A sum of squares for a compass model on an infinite sawtooth chain

Each site has a spin ½ with Pauli matrices X, Y, Z, and a string is a product of these. H is the sum of h over all shifts of the site numbers by multiples of 2. Enclose the ground-state energy per cell, e₀, for
  (a) h = −3Z₁Z₂ − 3Y₁Y₃ − X₂X₃
  (b) h = 3Z₁Z₂ + X₁X₃ + Y₂Y₃
  (c) h = −2Z₁Z₂ − 3Y₁Y₃ − 3X₂X₃

Bounds are rounded outwards (lower ones down, upper ones up). Unless stated otherwise, percentages come from the rounded numbers as printed.

(a) Giving each term its own lowest eigenvalue, e₀ ≥ −7. The aim is to write the energy as a constant plus squares A†A, whose means cannot be negative. H is unchanged by shifts. Average the ground state over them, and write ≃ between operators that then have equal means. In A†A, two strings with real coefficients leave a cross term only if they commute, and a relative factor i reverses that. Take
  A₁ = 6 − 3Z₁Z₂ − 6Y₁Y₃ + iZ₁Y₂X₃ − iY₁X₂Z₃ + 3iY₁X₃Z₄
    A₁†A₁ = 92 − 36Z₁Z₂ − 72Y₁Y₃ − 18X₂X₃ − 18X₁Z₂X₃Z₄ − 36Z₃Z₄ ≃ 92 − 72Z₁Z₂ − 72Y₁Y₃ − 18X₂X₃ − 18X₁Z₂X₃Z₄
  A₂ = 2 − 3Z₃Z₄ − iX₁Z₂Y₃ + iZ₃Y₄X₅ − 2iX₃Z₄Y₅
    A₂†A₂ = 19 − 12Z₃Z₄ + 6X₁Z₂X₃Z₄ − 6X₄X₅ − 12Y₃Y₅ ≃ 19 − 12Z₁Z₂ + 6X₁Z₂X₃Z₄ − 6X₂X₃ − 12Y₁Y₃
Let W = A₁†A₁ + 3A₂†A₂, and compare it with the energy term by term:
operator | coefficient in W | in 36h
Z₁Z₂ | −72 + 3·(−12) = −108 | −108
Y₁Y₃ | −72 + 3·(−12) = −108 | −108
X₂X₃ | −18 + 3·(−6) = −36 | −36
X₁Z₂X₃Z₄ | −18 + 3·6 = 0 | 0
1 | 92 + 3·19 = 149 | 0
So 36h ≃ W − 149. As ⟨W⟩ ≥ 0, e₀ ≥ −149/36 ≥ −4.1389.

For an upper bound, take the state (unnormalized, with Z = 1 on ↑), repeated every two sites:
  (1 + 5i)|↑↑⟩ + (−1 − 4i)|↑↓⟩ − 3|↓↑⟩ + 7|↓↓⟩ on sites 1 and 2, with ⟨X₁⟩ = −20/101, ⟨Y₁⟩ = 86/101, ⟨X₂⟩ = −84/101, ⟨Z₁Z₂⟩ = 49/101
A term's mean is the product of its parts' means in the blocks. This gives ⟨h⟩ = −3·(49/101) − 3·(86/101)·(86/101) − (−84/101)·(−20/101) ≤ −3.7952.

Hence −4.1389 ≤ e₀ ≤ −3.7952, a gap of 9.1% of the trial energy's depth below the spectrum's mean (at 0). A ring of 12 sites gives −3.935 (uncertified). Of the unrounded lower bound's slack in that ring, in shares rounded to add up, the squares in turn hold 34%, 66%.

(b) Term by term, e₀ ≥ −5. Average as before. Take
  A₁ = 2 + 2Z₁Z₂ − X₁X₅
    A₁² = 9 + 8Z₁Z₂ − 4X₁X₅
  A₂ = 3 + 4X₁X₃ + 4Y₂Y₃ − 3iY₁Z₂X₃ + 4iZ₁X₂Y₃ + iZ₃X₄Y₅
    A₂†A₂ = 67 + 24X₁X₃ + 24Y₂Y₃ + 56Z₁Z₂ + 8X₁Y₃X₄Y₅ − 8Y₂X₃X₄Y₅
  A₃ = 6Z₃ + 6Z₄ − iY₂X₃ + iX₁Y₃ + iY₃X₅ − iX₄Y₅
    A₃†A₃ = 76 + 72Z₃Z₄ + 12Y₂Y₃ + 12X₁X₃ + 12X₃X₅ + 12Y₄Y₅ + 2Y₂X₃X₄Y₅ + 2X₁X₅ − 2X₁Y₃X₄Y₅ ≃ 76 + 72Z₁Z₂ + 24Y₂Y₃ + 24X₁X₃ + 2Y₂X₃X₄Y₅ + 2X₁X₅ − 2X₁Y₃X₄Y₅
Let W = 2A₁² + A₂†A₂ + 4A₃†A₃:
operator | in W | in 120h
Z₁Z₂ | 2·8 + 56 + 4·72 = 360 | 360
X₁X₃ | 24 + 4·24 = 120 | 120
Y₂Y₃ | 24 + 4·24 = 120 | 120
X₁X₅ | 2·(−4) + 4·2 = 0 | 0
X₁Y₃X₄Y₅ | 8 + 4·(−2) = 0 | 0
Y₂X₃X₄Y₅ | −8 + 4·2 = 0 | 0
1 | 2·9 + 67 + 4·76 = 389 | 0
So 120h ≃ W − 389. Thus e₀ ≥ −389/120 ≥ −3.2417.

For an upper bound, start from the uniform mixture with Z₁Z₂ = Z₃Z₄ = −1, repeated every four sites. With c = cos θ and s = sin θ, U = exp(iθG/2) has U†PU = cP + i·sPG if P anticommutes with G. Apply U, with all its repeats, in turn for
  G = Y₁Z₂X₃, c₁ = 40/41, s₁ = −9/41
  G = X₃Y₅Z₆, c₂ = 40/41, s₂ = −9/41
  G = Y₄X₅Z₆, c₃ = 40/41, s₃ = 9/41
Only products of the fixed strings have nonzero means in the starting state, so ⟨Z₁Z₂⟩ = ⟨Z₃Z₄⟩ = −c₁c₂c₃ = −64000/68921, ⟨X₁X₃⟩ = s₁c₂ = −360/1681, ⟨Y₂Y₃⟩ = 0, ⟨X₃X₅⟩ = c₁s₂ = −360/1681, ⟨Y₄Y₅⟩ = −c₁c₂s₃ = −14400/68921. The terms of h and of its shift by 2 give e₀ ≤ [3·(−64000/68921) − 360/1681 + 3·(−64000/68921) − 360/1681 − 14400/68921]/2 ≤ −3.1044.

Hence −3.2417 ≤ e₀ ≤ −3.1044, a gap of 4.4% of the trial energy's depth below the spectrum's mean (at 0). A ring of 12 sites gives −3.167. The squares hold 28%, 65%, 7%.

(c) Term by term, e₀ ≥ −8. Average as before. Take
  A₁ = 4 − 8X₂X₃ + 2X₄X₅ − 4iZ₁Y₂X₃ + 5iY₁X₂Z₃
    A₁†A₁ = 125 − 64X₂X₃ + 16X₄X₅ − 32X₂X₃X₄X₅ − 64Z₁Z₂ − 80Y₁Y₃ ≃ 125 − 48X₂X₃ − 32X₂X₃X₄X₅ − 64Z₁Z₂ − 80Y₁Y₃
  A₂ = 3 − 8Z₃Z₄ + 2iX₂Y₃Z₄ + 4iZ₃Y₄X₅ − 5iX₃Z₄Y₅
    A₂†A₂ = 118 − 48Z₃Z₄ − 32X₂X₃ − 64X₄X₅ − 80Y₃Y₅ + 16X₂X₃X₄X₅ ≃ 118 − 48Z₁Z₂ − 96X₂X₃ − 80Y₁Y₃ + 16X₂X₃X₄X₅
Let W = A₁†A₁ + 2A₂†A₂:
operator | in W | in 80h
Z₁Z₂ | −64 + 2·(−48) = −160 | −160
Y₁Y₃ | −80 + 2·(−80) = −240 | −240
X₂X₃ | −48 + 2·(−96) = −240 | −240
X₂X₃X₄X₅ | −32 + 2·16 = 0 | 0
1 | 125 + 2·118 = 361 | 0
So 80h ≃ W − 361. Thus e₀ ≥ −4.5125.

For an upper bound, take the state, repeated every two sites:
  7|↑↑⟩ − 5i|↑↓⟩ − i|↓↑⟩ + 2|↓↓⟩ on sites 2 and 3, with ⟨Z₂⟩ = 69/79, ⟨Y₃⟩ = −66/79, ⟨Z₃⟩ = 21/79, ⟨X₂X₃⟩ = 38/79
This gives ⟨h⟩ = −2·(21/79)·(69/79) − 3·(−66/79)·(−66/79) − 3·(38/79) ≤ −4.0012.

Hence −4.5125 ≤ e₀ ≤ −4.0012, a gap of 13% of the trial energy's depth below the spectrum's mean (at 0). A ring of 12 sites gives −4.156. The squares hold 48%, 52%.